Where Temple's bound loses for ¹Σ⁺, ³Σ⁺ and ³Π in He₂H³⁺ (line with spacings R and 5R/4, R = 1.25 bohr)

Two electrons move in the continuum around fixed nuclei: He(1), H and He(2) lie on a line in that order, with spacings R and 5R/4, where R = 1.25. In atomic units Ĥ = h₁ + h₂ + 1/r₁₂, with h = −∇²/2 − 2/r_He(1) − 1/r_H − 2/r_He(2). Energies omit the nuclear repulsion, 2/1.25 + 2/1.563 + 4/2.813 ≈ 4.302. The point group is C∞v, of whose rotations about the z axis only multiples of 45° are used to sort the states. In each of the sectors ¹Σ⁺ (totally symmetric), ³Σ⁺ and ³Π (transforming like x), the levels are E₀ ≤ E₁ ≤ …, with each multiplet counted once. How is a trial function's residual spread over kinetic energy, and what does weighting it gain?

Bounds are rounded outwards (lower ones and ρ down, upper ones up), and gaps and percentages come from the printed numbers. Gaps, w and w·m are rounded up, and shares of ‖r‖² down.

Certified lower bounds on the levels of h include −3.673 (1σ), −3.351 (2σ), −2.234 (3σ), −1.823 (1π) and −1.368 (2π). Their sums bound the levels of Ĥ, as the repulsion is positive. Bazley's projection, 1/r₁₂ ≥ (Q r₁₂ Q)⁻¹ with Q spanned by the pairs of 43 orbitals, restores part of it:

sector | some low configurations without repulsion | Bazley's E₀ ≥ | Bazley's E₁ ≥
¹Σ⁺ | (1σ)² −7.346, 1σ 2σ −7.024, (2σ)² −6.702 | −6.693 | −6.143
³Σ⁺ | 1σ 2σ −7.024, 1σ 3σ −5.907, 2σ 3σ −5.585 | −6.606 | −5.331
³Π | 1σ 1π −5.496, 2σ 1π −5.174, 1σ 2π −5.041 | −5.017 | −4.741

For a normalized ψ of K symmetrized correlated Gaussians, λ = ⟨Ĥ⟩ is an upper bound and r = (Ĥ − λ)ψ is the residual. If λ < ρ ≤ E₁, then (Ĥ − E₀)(Ĥ − ρ) ≥ 0, which gives Temple's E₀ ≥ λ − ‖r‖²/(ρ − λ). Even with half its kinetic energy, h is certified to stay above −6.3. So with T the electrons' kinetic energy and any s > 0, Ĥ + c ≥ (T + s)/2 for c = 12.6 + s/2. Dividing the product by Ĥ + c discounts the residual's short wavelengths, and gives the weighted bound E₀ ≥ λ − μ(ρ + c)/(ρ − λ) for a certified μ ≥ 2⟨r|(T + s)⁻¹|r⟩. Both norms are rounded up far enough to cover the rounding of λ.

Both norms come from m(t) = ⟨r|exp(−tT)|r⟩, in which kinetic energies above about 1/t are damped: ‖r‖² = m(0), and μ must be at least 2∫exp(−st)m(t)dt over t > 0. That integrand is convex, so trapezoids overestimate it, and any μ ≥ Σ w·m will do. The weight w is exp(−st) times the lengths of the intervals beside t, with 2/s for the unbounded one. Each sector's first table has m for several bases, and that sum for the largest, all rounded up. Its second compares some smaller bases' gaps with their error, estimated by the height δ of their λ above the best one.

¹Σ⁺ has ρ = −6.143, s = 2 and c = 13.6:

t | m, K = 16 | m, K = 64 | m, K = 256 | w | w·m
0 | 4.08 | 0.910 | 0.120 | 5.00×10⁻⁶ | 6.00×10⁻⁷
5×10⁻⁶ | not computed | not computed | 0.00960 | 2.00×10⁻⁵ | 1.92×10⁻⁷
2×10⁻⁵ | not computed | not computed | 0.00353 | 9.50×10⁻⁵ | 3.36×10⁻⁷
0.0001 | not computed | 0.158 | 0.00110 | 0.000480 | 5.28×10⁻⁷
0.0005 | 1.71 | 0.0571 | 0.000368 | 0.00190 | 7.00×10⁻⁷
0.002 | 0.725 | 0.0197 | 0.000130 | 0.00947 | 1.24×10⁻⁶
0.01 | 0.204 | 0.00461 | 3.57×10⁻⁵ | 0.0471 | 1.69×10⁻⁶
0.05 | 0.0473 | 0.000993 | 7.03×10⁻⁶ | 0.172 | 1.21×10⁻⁶
0.2 | 0.00843 | 0.000152 | 1.11×10⁻⁶ | 0.637 | 7.08×10⁻⁷
1 | 0.000671 | 1.65×10⁻⁵ | 8.87×10⁻⁸ | 0.244 | 2.17×10⁻⁸

The sum is at most 7.23×10⁻⁶. With μ = 7.23×10⁻⁶ and λ = −6.6802517 the gap is 7.23×10⁻⁶·7.457/0.5372517 ≤ 0.0001004, against Temple's 0.120/0.5372517 ≤ 0.224. So E₀ ∈ [−6.6803521, −6.6802517].

K | λ | δ | ‖r‖² | μ | Temple gap/δ | weighted gap/δ
2 | −6.260 | 0.420 | 8.89 | 0.625 | 181 | 95
4 | −6.523 | 0.157 | 7.62 | 0.237 | 128 | 30
8 | −6.619 | 0.0613 | 6.03 | 0.112 | 207 | 29
16 | −6.664 | 0.0163 | 4.08 | 0.0356 | 480 | 31
32 | −6.6774 | 0.00285 | 2.04 | 0.00722 | 1339 | 35

³Σ⁺ has ρ = −5.331, s = 2 and c = 13.6:

t | m, K = 16 | m, K = 64 | m, K = 256 | w | w·m
0 | 2.80 | 0.669 | 0.0822 | 5.00×10⁻⁶ | 4.11×10⁻⁷
5×10⁻⁶ | not computed | not computed | 0.00292 | 2.00×10⁻⁵ | 5.84×10⁻⁸
2×10⁻⁵ | not computed | 0.171 | 0.00110 | 9.50×10⁻⁵ | 1.05×10⁻⁷
0.0001 | not computed | 0.0573 | 0.000382 | 0.000480 | 1.84×10⁻⁷
0.0005 | 0.634 | 0.0198 | 0.000131 | 0.00190 | 2.49×10⁻⁷
0.002 | 0.266 | 0.00665 | 5.18×10⁻⁵ | 0.00947 | 4.91×10⁻⁷
0.01 | 0.0994 | 0.00175 | 1.49×10⁻⁵ | 0.0471 | 7.02×10⁻⁷
0.05 | 0.0242 | 0.000313 | 2.91×10⁻⁶ | 0.172 | 5.01×10⁻⁷
0.2 | 0.00330 | 4.88×10⁻⁵ | 4.30×10⁻⁷ | 0.637 | 2.74×10⁻⁷
1 | 0.000135 | 4.57×10⁻⁶ | 2.90×10⁻⁸ | 0.244 | 7.08×10⁻⁹

The sum is at most 2.99×10⁻⁶. With μ = 2.99×10⁻⁶ and λ = −6.6004823 the gap is 2.99×10⁻⁶·8.269/1.2694823 ≤ 0.0000195, against Temple's 0.0822/1.2694823 ≤ 0.0648. So E₀ ∈ [−6.6005018, −6.6004823].

K | λ | δ | ‖r‖² | μ | Temple gap/δ | weighted gap/δ
2 | −6.227 | 0.373 | 8.92 | 0.573 | 27 | 14
4 | −6.484 | 0.116 | 7.83 | 0.206 | 59 | 13
8 | −6.567 | 0.0335 | 6.23 | 0.0703 | 150 | 14
32 | −6.5992 | 0.00128 | 1.64 | 0.00285 | 1010 | 15
64 | −6.60035 | 0.000132 | 0.669 | 0.000328 | 3993 | 16

³Π has ρ = −4.741, s = 2 and c = 13.6 (its Gaussians also reach ³Φ, which Bazley's bound puts above −4.243):

t | m, K = 16 | m, K = 64 | m, K = 256 | w | w·m
0 | 1.69 | 0.504 | 0.102 | 2.00×10⁻⁵ | 2.04×10⁻⁶
2×10⁻⁵ | not computed | not computed | 0.00937 | 0.000100 | 9.37×10⁻⁷
0.0001 | not computed | 0.111 | 0.00307 | 0.000480 | 1.48×10⁻⁶
0.0005 | 0.641 | 0.0397 | 0.00117 | 0.00190 | 2.23×10⁻⁶
0.002 | 0.288 | 0.0157 | 0.000540 | 0.00947 | 5.12×10⁻⁶
0.01 | 0.108 | 0.00459 | 0.000191 | 0.0471 | 9.00×10⁻⁶
0.05 | 0.0306 | 0.00109 | 5.02×10⁻⁵ | 0.172 | 8.64×10⁻⁶
0.2 | 0.00636 | 0.000195 | 8.74×10⁻⁶ | 0.637 | 5.57×10⁻⁶
1 | 0.000550 | 1.56×10⁻⁵ | 6.32×10⁻⁷ | 0.244 | 1.55×10⁻⁷

The sum is at most 3.52×10⁻⁵. With μ = 3.52×10⁻⁵ and λ = −5.01080 the gap is 3.52×10⁻⁵·8.859/0.26980 ≤ 0.00116, against Temple's 0.102/0.26980 ≤ 0.379. So E₀ ∈ [−5.01196, −5.01080].

K | λ | δ | ‖r‖² | μ | Temple gap/δ | weighted gap/δ
2 | −4.820 | 0.191 | 4.33 | 0.224 | 287 | 132
4 | −4.902 | 0.109 | 3.00 | 0.136 | 171 | 69
8 | −4.975 | 0.0358 | 2.77 | 0.0596 | 331 | 63
16 | −5.000 | 0.0108 | 1.69 | 0.0194 | 604 | 61

At most 2.72 m(t) of ‖r‖² can lie at kinetic energies T < 1/t, so the rest lies higher. That share is shown for the largest basis, using a lower bound on its ‖r‖². The table also gives the factors by which the error and the two norms fall as K grows, and the enclosure's width relative to the ionization energy (the ion's ground energy, from a separate trial function, less this level's upper bound: −3.671 + 6.680 = 3.009 for ¹Σ⁺, −3.671 + 6.600 = 2.929 for ³Σ⁺, −3.671 + 5.010 = 1.339 for ³Π).

sector | share of ‖r‖² | K | δ falls by | μ by | ‖r‖² by | width | seconds for the largest basis
¹Σ⁺ | 1 − 2.72·0.00960/0.119 ≥ 78% at T > 200000 | 8 → 32 | 22 | 16 | 3.0 | 0.0033% | 50
³Σ⁺ | 1 − 2.72·0.00292/0.0821 ≥ 90% at T > 200000 | 8 → 64 | 254 | 214 | 9.3 | 0.00067% | 48
³Π | 1 − 2.72·0.00937/0.101 ≥ 74% at T > 50000 | 4 → 16 | 10 | 7.0 | 1.8 | 0.087% | 77